# Onsager's bound, improved by the squares of the random-phase approximation: 8 electrons in 6 orbitals of Ni(CH₃)(CO)₃⁻

Ni(CH₃)(CO)₃⁻, square planar at the metal. Its heavy atoms lie in the yz plane. Bond lengths in Å: C10–O11 1.15. We keep 8 electrons in 6 localized RHF/6-31G orbitals, and freeze the other 72. Filled in the mean field: 1 = sp(O11), 2 = π(C10–O11), 3 = π′(C10–O11), 4 = p(C6) + p(C8) + p(C10). Empty: 5 = px(C6) − p(C10) + p(O11), 6 = π*(C10–O11).

H = Σ h_pq E_pq + ½ Σ (pq|rs) (E_pq E_rs − δ_qr E_ps), where E_pq = a†_p↑ a_q↑ + a†_p↓ a_q↓. It is defined by these rounded integrals, in millihartree, with h_pq = h_qp and (pq|rs) = (qp|rs) = (rs|pq). Any others are zero.
h11 = −4337, h22 = −3808, h33 = −3834, h44 = −1546, h55 = −2265, h66 = −2791, h12 = 3, h16 = −3, h25 = −1, h26 = 617, h34 = −313, h35 = −608, h45 = 355, h46 = −1
(11|11) = 888, (11|22) = 628, (11|33) = 651, (11|44) = 167, (11|55) = 351, (11|66) = 454, (22|22) = 630, (22|33) = 583, (22|44) = 198, (22|55) = 378, (22|66) = 512, (33|33) = 651, (33|44) = 198, (33|55) = 390, (33|66) = 466, (44|44) = 277, (44|55) = 269, (44|66) = 240, (55|55) = 402, (55|66) = 416, (66|66) = 561
(12|12) = 74, (13|13) = 82, (15|15) = 26, (16|16) = 40, (23|23) = 28, (24|24) = 2, (25|25) = 9, (26|26) = 141, (34|34) = 15, (35|35) = 93, (36|36) = 12, (45|45) = 62, (46|46) = 4, (56|56) = 17
(11|26) = −194, (11|34) = 35, (11|35) = 178, (11|45) = −52, (22|26) = −116, (22|34) = 48, (22|35) = 103, (22|45) = −70, (33|26) = −118, (33|34) = 48, (33|35) = 136, (33|45) = −67, (44|12) = −1, (44|16) = 2, (44|26) = 32, (44|34) = −4, (44|35) = −34, (44|45) = 17, (55|12) = −1, (55|16) = 1, (55|26) = 22, (55|34) = 35, (55|35) = −10, (55|45) = −49, (66|26) = 25, (66|34) = 54, (66|35) = 11, (66|45) = −91
(12|16) = −51, (12|45) = −1, (13|14) = −1, (13|15) = 44, (14|15) = −2, (16|45) = 1, (23|24) = 3, (23|25) = 8, (23|36) = −11, (23|46) = 3, (23|56) = −13, (24|25) = −2, (24|36) = 2, (24|46) = 2, (24|56) = −4, (25|36) = −10, (25|46) = −4, (25|56) = 4, (26|34) = 8, (26|35) = −92, (26|45) = −19, (34|35) = −2, (34|45) = −28, (35|45) = 7, (36|46) = 3, (36|56) = −2, (46|56) = −7

Proved bounds are rounded outwards, the gaps between them come from the printed numbers, and a number after “at most” is rounded up. Means, estimates and other approximate numbers below are rounded one at a time, so a list of them can miss its exact total in the last digit, and one that shows as zero may just be small. The bounds and gains that are used to compare choices come from unrounded coefficients, so a proof with rounded ones can differ from them. Choices that are combined are tuned again together, so their gains do not simply add.

The aim is to bound the lowest energy E of 8 electrons from below, by writing H as nonnegative operators plus a one-electron operator. Write E12 for E_pq with p = 1 and q = 2, n1 = E11, T12 = E12 + E21 and |A|² = A†A.

## The repulsion as a sum of squares

Measure the densities from their mean-field values: δn1 = n1 − 2, δn2 = n2 − 2, δn3 = n3 − 2, δn4 = n4 − 2, δn5 = n5 and δn6 = n6. Let X_pq be δn_p for p = q and T_pq for p < q, and W = ½ Σ (pq|rs) X_pq X_rs, summed over p ≤ q and r ≤ s. Then H − W = Σ h_pq E_pq + J − S. Here J is the mean field's Hartree potential less its Hartree energy, and S = ½ Σ (pr|rq) E_pq is the self-interaction:
J = −14592 + 4668 n1 + 4078 n2 + 4166 n3 + 1680 n4 + 2776 n5 + 3344 n6 − 2 T12 + 4 T16 − 792 T26 + 254 T34 + 766 T35 − 344 T45
S = 555 n1 + 442 n2 + 440.5 n3 + 180 n4 + 304.5 n5 + 387.5 n6 − 73.5 T26 + 28 T34 + 74 T35 − 22.5 T45

With exact Coulomb integrals W would be a sum of squares, but with these rounded ones, completing squares in the order δn1, δn2, δn3, δn4, δn5, δn6, T12, T13, T14 gives the last of them the weight −0.0061. A numerical search for a cheap repair leads us to add 0.5 T14² + 0.5 T25² to W, and take it off again with T14² ≤ 8 − 2 n1 − 2 n4 and T25² ≤ 4. These hold because T_pq² is at most 0, 1, 4, 1 and 0 when orbitals p and q hold 0, 1, 2, 3 and 4 electrons.

Completing the square in each X in turn (a Cholesky factorization) writes W as a sum of squares of Hermitian operators, whose weights are all positive: δn1 444, δn2 93, δn3 46, δn4 103, δn5 30, δn6 30, T12 37, T13 41, T14 0.49, T15 0.11, T16 2.4, T23 14, T24 0.84, T25 1.4, T26 8.5, T34 1.1, T35 1.5, T36 0.46, T45 1.8, T46 0.30, T56 1.0. Dropping W, as Onsager did, leaves
H ≥ −14598 − 223 n1 − 172 n2 − 108.5 n3 − 45 n4 + 206.5 n5 + 165.5 n6 + T12 + T16 − T25 − 101.5 T26 − 87 T34 + 84 T35 + 33.5 T45 − T46
A one-electron operator is least when the lowest eigenvectors of its matrix are filled with two electrons each. Its eigenvalues, rounded down, are −223.1, −200.2, −189.1, 14, 193.6 and 228, so E ≥ −14598 − 2·223.1 − 2·200.2 − 2·189.1 + 2·14 = −15794.8. Here and below, weights and slacks are shown rounded, but the weights' signs and the bounds on the eigenvalues were checked in exact arithmetic.

## A trial state

H is small enough to diagonalize numerically, so we use the ground state and its energy to choose a short trial state, allowing up to seven configurations and 26 determinants in all. For an upper bound, mix these configurations, where |20↑2↓2⟩ means a†_1↑ a†_1↓ a†_3↑ a†_4↑ a†_4↓ a†_5↓ a†_6↑ a†_6↓ acting on the vacuum, and so on:
φ1 = |222200⟩
φ2 = |2↑↑2↓↓⟩ − |2↑↓2↑↓⟩ − |2↓↑2↓↑⟩ + |2↓↓2↑↑⟩
φ3 = |202202⟩
φ4 = |222020⟩
φ5 = |220220⟩
φ6 = |20↑2↓2⟩ − |20↓2↑2⟩
φ7 = |2↑220↓⟩ − |2↓220↑⟩
The determinant |222200⟩ has the energy −2·4337 − 2·3808 − 2·3834 − 2·1546 + 888 + 630 + 651 + 277 + 4·628 + 4·651 + 4·167 + 4·583 + 4·198 + 4·198 − 2·74 − 2·82 − 2·28 − 2·2 − 2·15 = −15306. By the Slater–Condon rules, the lower triangle of ⟨φi|H + 15306|φj⟩ is
φ1: 0
φ2: −348, 5176
φ3: 141, −342, 1065
φ4: 62, 0, 0, 689
φ5: 93, −342, 0, 15, 1209
φ6: 0, 1098, −352, 0, 0, 3824
φ7: 2, −356, 284, 0, 0, −348, 1180
Take ψ = 50 φ1 + 3 φ2 − 6 φ3 − 4 φ4 − 3 φ5 − φ6 + 2 φ7. Then ⟨ψ|H + 15306|ψ⟩ = −127607 and ⟨ψ|ψ⟩ = 2607, so E ≤ −15306 − 127607/2607 ≤ −15354.9.

## Where the slack is

Dropping W treats every X as if it could stay at zero. But in |222200⟩ a transition density T_ia, from an orbital i to an emptier orbital a, has ⟨T_ia²⟩ = n_i − n_a, so the loss should be near ½ Σ (n_i − n_a)(ia|ia) = 26 + 40 + 9 + 141 + 93 + 12 + 62 + 4 = 387. The bounds are in fact about 439.9 apart, of which ⟨W⟩ in ψ is 324.1, and 114.7 is the one-electron operator's mean in ψ above its minimum. Making W positive costs 1.0. Rounding accounts for the remaining 0.1.

## Squares that nearly vanish on the ground state

The de-excitation E_ia gives zero on the mean-field state, so a square built around it wastes little. With a little T_ia added, w E_ia + c T_ia = (w + c) E_ia + c E_ai has the form of an annihilation operator of the random-phase approximation. For any C = Σ c_pq X_pq and w > 0,
|w E_ia + C|²/w = w E_ai E_ia + ½ (T_ia C + C T_ia) + C²/w + ½ [E_ai − E_ia, C].
The two middle terms come out of W. The commutator is a one-electron operator, by [E_pq, E_rs] = δ_qr E_ps − δ_ps E_rq. The first term has to be paid for by the gap between the two orbitals' levels, which are the coefficients of n_i and n_a in the bound on H above. The operator E_ai E_ia is at most 2, and vanishes if a is empty or i is full, so for any split w = u + v with u, v ≥ 0,
2u (2 − n_i) + 2v n_a − w E_ai E_ia ≥ 0.
Subtracting this from H raises level i by 2u and lowers level a by 2v. For an estimate take C = c T_ia alone. It uses up the term ½ K T_ia² of W, where K = (ia|ia), when c + c²/w = K/2, and its commutator c (n_a − n_i) then gains c for each electron that i has more than a. The levels meet when 2w + 2c reaches their gap Δ, which gives c = KΔ/(2K + 2Δ).

| excitation i → a | K | Δ | c | w | estimated gain |
| --- | --- | --- | --- | --- | --- |
| 1 → 5 | 26 | 429.5 | 12.3 | 202 | 25 |
| 1 → 6 | 40 | 388.5 | 18 | 176 | 36 |
| 2 → 5 | 9 | 378.5 | 4.4 | 185 | 9 |
| 2 → 6 | 141 | 337.5 | 49.7 | 119 | 99 |
| 3 → 5 | 93 | 315 | 36 | 122 | 72 |
| 3 → 6 | 12 | 274 | 5.7 | 131 | 11 |
| 4 → 5 | 62 | 251.5 | 25 | 101 | 50 |
| 4 → 6 | 4 | 210.5 | 2 | 103 | 4 |

Excitations that share an orbital have to share its distance from the Fermi level, so begin with the best set that share none, leaving out any that gains under a tenth as much as the largest. That is 2 → 6 and 3 → 5, for an estimated gain of 171. Once T_ia² is used up, W can stay positive only if its other terms with T_ia go too. So each further X_pq enters C with about (ia|pq)/(1 + 2c/w), less whatever any other squares already take of that coupling. Since all the levels have to fit around one Fermi level, we take w and its split into u and v from a numerical optimization of every coefficient, and then tune them to suit this rule for C.

For 2 → 6 take u = 54 and v = 0:
216 − 108 n2 − 54 E62E26 ≥ 0
|54 E26 + C26|²/54 ≥ 0, with C26 = 36.1 T26 − 59 δn1 − 36 δn2 − 31 δn3 + 9 δn4 + 9 δn5 + 14 δn6 + 3 T34 − 20 T35 − 8 T45
½ [E62 − E26, C26] = −36.1 n2 + 36.1 n6 − 25 T26

For 3 → 5 take u = 66 and v = 0:
264 − 132 n3 − 66 E53E35 ≥ 0
|66 E35 + C35|²/66 ≥ 0, with C35 = 27.3 T35 + 73 δn1 + 42 δn2 + 62 δn3 − 15 δn4 − 2 δn5 + 12 δn6 − 24.4 T26 + T45
½ [E53 − E35, C35] = −27.3 n3 + 27.3 n5 − 0.5 T34 + 32 T35

Subtract all these nonnegative operators from H. An exact Cholesky factorization confirms that what remains of W is still a sum of squares. Its terms in the T_ia² are roughly
13 T15² + 20 T16² + 5.0 T25² + 1.2 T26² + 0.50 T35² + 6.0 T36² + 30 T45² + 2.0 T46²
Dropping it leaves
H ≥ −15078 − 223 n1 − 27.9 n2 + 50.8 n3 − 45 n4 + 179.2 n5 + 129.4 n6 + T12 + T16 − T25 − 76.5 T26 − 86.5 T34 + 52 T35 + 33.5 T45 − T46
Its eigenvalues, rounded down, are −223.1, −106.8, −59, 94.1, 160.4 and 197.6, so E ≥ −15078 − 2·223.1 − 2·106.8 − 2·59 + 2·94.1 = −15667.6.

The lower bound is at most 312.7 below the upper bound. Evaluating each nonnegative part in ψ shows where that slack lies.

| part | slack |
| --- | --- |
| the bound on E62E26 | 1.6 |
| the square for 2 → 6 | 31.0 |
| the bound on E53E35 | 0.5 |
| the square for 3 → 5 | 17.2 |
| making W positive | 1.0 |
| what remains of W | 157.4 |
| the one-electron part | 104.0 |

## What to add next

- A square for another excitation takes its exchange integral out of W, but competes for the same gaps.
- The bound on E_ai E_ia is loose when both electrons have moved from i to a. Squares of pair operators can put that slack to use. A plain square leaves a loss of K − 2c = K²/(K + Δ), which is roughly twice the pair's true correlation energy, so they should win back about half of that.
- Any sum q of the δn is an integer, so q(q + 1) ≥ 0 and q(q − 1) ≥ 0. Subtracting a multiple of the first spends some of W to lower those orbitals' levels, and of the second to raise them, which can leave more room for u and v.
- A leftover term in T_ia lets the one-electron part mix i and a without paying any repulsion. Centring the squares on another density adds that density's potential, which can cancel the term.

With every coefficient optimized numerically, the inequalities used so far would give about −15658.7. The table has a selection of candidates. Of the other excitations, we try only the five with the largest estimated gains. The last column is how much each candidate would add to that, optimized in the same way (computed, not proved).

| candidate | evidence | gain |
| --- | --- | --- |
| a square for 1 → 5 | what remains of W's T15² term is 26 in ψ, and level 5 is now 402 above level 1 | 47.9 |
| a square for 1 → 6 | what remains of W's T16² term is 39 in ψ, and level 6 is now 352 above level 1 | 64.2 |
| a square for 2 → 5 | what remains of W's T25² term is 10 in ψ, and level 5 is now 207 above level 2 | 6.4 |
| a square for 3 → 6 | what remains of W's T36² term is 12 in ψ, and level 6 is now 79 above level 3 | 7.4 |
| a square for 4 → 5 | what remains of W's T45² term is 50 in ψ, and level 5 is now 224 above level 4 | 24.6 |
| pair squares for 2 → 6 | ½ K²/(K + Δ) ≈ 20.8 | 21.1 |
| pair squares for 3 → 5 | ½ K²/(K + Δ) ≈ 10.6 | 17.3 |
| an upward shift of levels 2 and 6 | now at −28 and 129 | 0.0 |
| a downward shift of levels 3 and 5 | now at 51 and 179 | 0.0 |
| new centres | T26 has the coefficient −77, and level 6 is now 157 above level 2 | 111.6 |

Go through the best candidates in order of gain, keeping each that still adds enough to those already kept, up to three now and two more in a second and last round. What counts as enough is set afresh in each round, from its best gain and the distance to the upper bound. Take new centres, a square for 1 → 6 and a square for 1 → 5, for a bound of about −15489.7.

After that the others would add: a square for 2 → 5, 5.6; a square for 3 → 6, 6.9; a square for 4 → 5, 38.5; pair squares for 2 → 6, 10.6; pair squares for 3 → 5, 5.0; an upward shift of levels 2 and 6, 1.1; a downward shift of levels 3 and 5, 0.0.

Take a square for 4 → 5 as well, for a bound of about −15451.2.

## The improved proof

Start again from Onsager's form of H, with new weights and with operators D in place of the C. The weights are found as before, and the D follow the same rule as the C. With that rule and the rounding, the proof can fall short of the optimized bound.

For 2 → 6 take u = 133 and v = 0:
532 − 266 n2 − 133 E62E26 ≥ 0
|133 E26 + D26|²/133 ≥ 0, with D26 = 47.6 T26 − 92 δn1 − 57 δn2 − 52 δn3 + 15 δn4 + 10 δn5 + 15 δn6 + 4 T34 − 33.3 T35 − 7.6 T45
½ [E62 − E26, D26] = −47.6 n2 + 47.6 n6 − 36 T26

For 3 → 5 take u = 81 and v = 1:
324 − 162 n3 + 2 n5 − 82 E53E35 ≥ 0
|82 E35 + D35|²/82 ≥ 0, with D35 = 28.1 T35 + 79 δn1 + 45 δn2 + 66 δn3 − 16 δn4 − 2 δn5 + 12 δn6 − 20.5 T26 + 1.1 T45
½ [E53 − E35, D35] = −28.1 n3 + 28.1 n5 − 0.55 T34 + 34 T35

For 1 → 6 take u = 109 and v = 0:
436 − 218 n1 − 109 E61E16 ≥ 0
|109 E16 + D16|²/109 ≥ 0, with D16 = 17.1 T16 + δn4 + δn5 − 39 T12 + 0.5 T45
½ [E61 − E16, D16] = −17.1 n1 + 17.1 n6 − 19.5 T26

For 1 → 5 take u = 78 and v = 0:
312 − 156 n1 − 78 E51E15 ≥ 0
|78 E15 + D15|²/78 ≥ 0, with D15 = 11.2 T15 + 34 T13 − 2 T14
½ [E51 − E15, D15] = −11.2 n1 + 11.2 n5 + 17 T35 − T45

For 4 → 5 take u = 34 and v = 16:
136 − 68 n4 + 32 n5 − 50 E54E45 ≥ 0
|50 E45 + D45|²/50 ≥ 0, with D45 = 21.3 T45 − 35 δn1 − 42 δn2 − 40 δn3 + 10 δn4 − 26 δn5 − 48 δn6 + 0.2 T16 − 2.9 T26 − 15 T34 + 0.7 T35
½ [E54 − E45, D45] = −21.3 n4 + 21.3 n5 − 0.35 T34 − 7.5 T35 + 18 T45

To recentre, replace each X by X − x in the D and in what remains of W, and each E_ia in its square by E_ia − x_ia/2. These squares stay nonnegative, and the commutators don't change. The x are tuned numerically along with the weights, and x_ia tends to have the opposite sign to the leftover coefficient of T_ia:
−0.02 for δn1, −0.08 for δn2, −0.08 for δn3, −0.08 for δn4, 0.08 for δn5, 0.18 for δn6, −0.02 for T12, −0.02 for T16, −0.06 for T23, 0.06 for T24, 0.08 for T25, 0.04 for T26, 0.18 for T34, −0.12 for T35, −0.12 for T36, 0.02 for T45, 0.1 for T46, −0.04 for T56
The old squares minus the new ones is linear in the X, and joins the one-electron part. It is Σ (pq|rs) x_pq (X_rs − ½ x_rs) + ½ Σ w x_ia (T_ia − ½ x_ia), plus 2ε x_pq (T_pq − ½ x_pq) for each term ε T_pq² that was added to W. That comes to
138.5541 − 47.5 n1 − 12.8 n2 − 26.24 n3 + 12.5 n4 + 24.46 n5 + 35.32 n6 − 0.48 T12 − 0.93 T16 + 1.28 T23 − 0.1 T24 + 0.84 T25 + 46.7 T26 + 7.16 T34 − 38.76 T35 − 1.08 T36 − 14.56 T45 − 0.06 T46 − 0.28 T56

Subtract all these nonnegative operators from H. An exact Cholesky factorization confirms that what remains of W is still a sum of squares. Its terms in the T_ia² are roughly
0.19 T15² + 0.22 T16² + 5.0 T25² + 0.57 T26² + 0.42 T35² + 6.0 T36² + 0.17 T45² + 2.0 T46²
Dropping it leaves
H ≥ −16199.4459 + 131.8 n1 + 128.8 n2 + 55.36 n3 + 56.8 n4 + 136.36 n5 + 136.12 n6 + 0.52 T12 + 0.07 T16 + 1.28 T23 − 0.1 T24 − 0.16 T25 + 0.7 T26 − 78.94 T34 + 1.74 T35 − 1.08 T36 + 1.94 T45 − 1.06 T46 − 0.28 T56
Its eigenvalues, rounded down, are −23, 128.5, 131.8, 135.1, 135.9 and 136.6, so E ≥ −16199.4459 − 2·23 + 2·128.5 + 2·131.8 + 2·135.1 = −15454.6459.

The lower bound is at most 99.8 below the upper bound. Evaluating each nonnegative part in ψ shows where that slack lies.

| part | slack |
| --- | --- |
| the bound on E62E26 | 3.9 |
| the square for 2 → 6 | 13.2 |
| the bound on E53E35 | 0.6 |
| the square for 3 → 5 | 13.9 |
| the bound on E61E16 | 0.0 |
| the square for 1 → 6 | 6.7 |
| the bound on E51E15 | 0.0 |
| the square for 1 → 5 | 3.3 |
| the bound on E54E45 | 1.3 |
| the square for 4 → 5 | 11.8 |
| making W positive | 1.0 |
| what remains of W | 40.0 |
| the one-electron part | 3.9 |
| rounding of the total and of the rows above | 0.2 |

## Result

So, rounding outwards, −15454.7 ≤ E ≤ −15354.9 is proved for this Hamiltonian. The window is 99.8 millihartree wide, against the 48.9 by which the upper bound lies below the mean-field determinant. Diagonalizing in floating point gives E ≈ −15359.1, which isn't part of the proof.